An acceptor in a cubic valence band without spin–orbit coupling

The Luttinger parameters are γ₁ = 1, γ₂ = 0.2 and γ₃ = 0.1. With spin-1 matrices J, in effective atomic units, H = 0.9p² − 0.6Σ_a p_a²J_a² − 0.3Σ_(a<b) p_ap_b(J_aJ_b + J_bJ_a) − 1/r. Enclose E, the lowest level with F_z = L_z + J_z ≡ 1 mod 4 and even parity, in the 3D continuum.

Bounds, including intermediate ones, are rounded outwards (lower ones down, upper ones up), and each ε up to which W ≥ 0 is proved is rounded down; even an exact value may get a small safety margin. Gaps and percentages come from the printed numbers.

The bands' inverse masses are 0.6 and 1.8 along [001], and 0.8 and 1.4 along [111]. The kinetic energy is ½p·Gp for a 9×9 matrix G, whose symmetric choice has eigenvalues 0.3 (×3), 0.9 (×3), 1.5 (×2) and 2.4. The momenta commute, so 0.3iε_abc J_c can be added to G_ab for free, which makes them 0.6 (×6), 1.2 (×2) and 3.

The kinetic energy is at least 0.2995p², and the sector's lowest Coulomb level has n = 1, so E ≥ −1/(2·0.599·1²) ≥ −0.8348. From above, the trial function e^(−λr) with nℓ, m, spin = 1s, 0, 1 has ⟨H⟩ = 0.5λ² − λ, and λ = 1 gives E ≤ −0.5.

To prove E ≥ ε, show that H − ε has no negative eigenvalue. For a share t of the kinetic energy, write H − ε = [t(p² + λ²)/2 − 1/r] + W. The bracket is diagonal in the Sturmians, which are Coulomb functions with the common exponent λ and ⟨1/r⟩ = 1. Its entries are tλn − 1, with n = radial nodes + ℓ + 1, so only the first few are negative. W is a sum of squares ‖Xψ‖². Projecting each Xψ on a few Sturmians can only lower it, and leaves a finite matrix (Bazley–Fox).

Take t = 0.59, λ = 1.45 and ε = −0.6203, so that W = ½p·(G − 0.59)p + 0.0000625. Drop the last term, which is positive. Let c₁ to c₇ be ψ's coefficients on (nℓ, m, spin) = (1s, 0, 1), (2s, 0, 1), (3s, 0, 1), (3d, 2, −1), (3d, 1, 0), (3d, 0, 1), (3d, −2, −1). The bracket is nonnegative on all others, and on these it gives
  −0.1445c₁² + 0.711c₂² + 1.5665c₃² + 1.5665c₄² + 1.5665c₅² + 1.5665c₆² + 1.5665c₇².
Projected on n ≤ 2, the term in p·(G − t)p adds
  0.2229(c₁ − (√3/3)c₃ + (60/41)c₄ − (20√2/41)c₅ + (40√6/123)c₆ + (20/41)c₇)²
  + 0.1823(c₄ − 0.4527c₅ + 0.03564c₆ − 0.8729c₇)²
  + 0.2988(c₅ − 4.076e-4 c₆ + 0.009985c₇)²
  + 0.01055(c₆ + 0.7426c₇)²
  + 0.02693(c₇)².
The sum has the diagonal 0.0784, 0.711, 1.64, 2.23, 2.01, 1.72, 1.79. Eliminating c₇ down to c₁ gives the pivots 1.79, 1.71, 2.00, 2.14, 1.62, 0.711, 0.0034. With no negative pivots, E ≥ −0.6203.

Now every square is projected on n ≤ N + 1 and ℓ ≤ max ℓ + 1. The upper bound is Rayleigh–Ritz's on n ≤ N, with its own λ, and both are checked in interval arithmetic.
N | max ℓ | functions | λ | t | lower | upper | gap/binding | seconds, given λ
1 | 0 | 1 | 1.4 | 0.59 | −0.625 | −0.500 | 0.22 | 0.05
2 | 1 | 2 | 1.4 | 0.59 | −0.605 | −0.500 | 0.18 | 0.04
3 | 2 | 7 | 1.4 | 0.59 | −0.586 | −0.5665 | 0.034 | 0.04
5 | 4 | 24 | 1.4 | 0.59 | −0.5783 | −0.5730 | 0.0092 | 0.06
7 | 5 | 48 | 1.4 | 0.58 | −0.5762 | −0.57378 | 0.0042 | 0.05
10 | 6 | 124 | 1.4 | 0.58 | −0.57499 | −0.57410 | 0.0016 | 0.08
14 | 7 | 212 | 1.4 | 0.58 | −0.57452 | −0.574168 | 6.1e-4 | 0.2
20 | 8 | 500 | 1.4 | 0.58 | −0.57432 | −0.574184 | 2.4e-4 | 0.7
24 | 9 | 640 | 1.4 | 0.58 | −0.574263 | −0.574186 | 1.3e-4 | 1
λ and t are only roughly tuned in each row, so a row can do worse than an earlier bound. The binding energy obeys 0.574186 ≤ −E ≤ 0.574263, and relative gaps use its lower end. The earlier lower bounds fall short of the best upper one by 45% (G's least eigenvalue) and 8.0% (the worked projection).

Keeping only the lowest angular momenta, at N = 14 and the same λ, with t searched afresh:
max ℓ | its weight in ψ at N = 24 (uncertified) | lower | upper
0 | 0.9467 | −0.588 | −0.499
2 | 0.0521 | −0.57507 | −0.5718
4 | 0.0011 | −0.57454 | −0.57402

At N = 14 and λ = 1.4, a small t leaves more Sturmians with tλn < 1, and a large t makes W ≥ 0 fail sooner:
t | 1/(tλ) | W ≥ 0 is proved up to ε = | lower
0.06 | 11.9 | −0.0588 | none found
0.1 | 7.14 | −0.0980 | −0.585
0.3 | 2.38 | −0.2940 | −0.5755
0.58 | 1.23 | −0.5684 | −0.57452

The best Ritz function's moments (uncertified), with the first trial's in brackets, are ⟨1/r⟩ ≈ 1.15 (1.00), ⟨r⟩ ≈ 1.33 (1.50), ⟨p²⟩ ≈ 1.47 (1.00), ⟨J_z⟩ ≈ 0.921 (1.00) and ⟨J_z²⟩ ≈ 0.994 (1.00).

Other levels, bounded the same way:
sector | level | lower | upper | level − E ≥ | ≤
F_z ≡ 0 mod 4, even | 1 | −0.57436 | −0.57418 | −0.00018 | 0.00009
F_z ≡ 1 mod 4, odd | 1 | −0.17804 | −0.17802 | 0.39614 | 0.39625
F_z ≡ 0 mod 4, odd | 1 | −0.17804 | −0.17802 | 0.39614 | 0.39625

Varying a factor on γ₂ and γ₃:
factor | binding at least | at most
0.3 | 0.50668 | 0.50679
0.6 | 0.52611 | 0.52622
0.9 | 0.55939 | 0.55956
1 | 0.57418 | 0.57427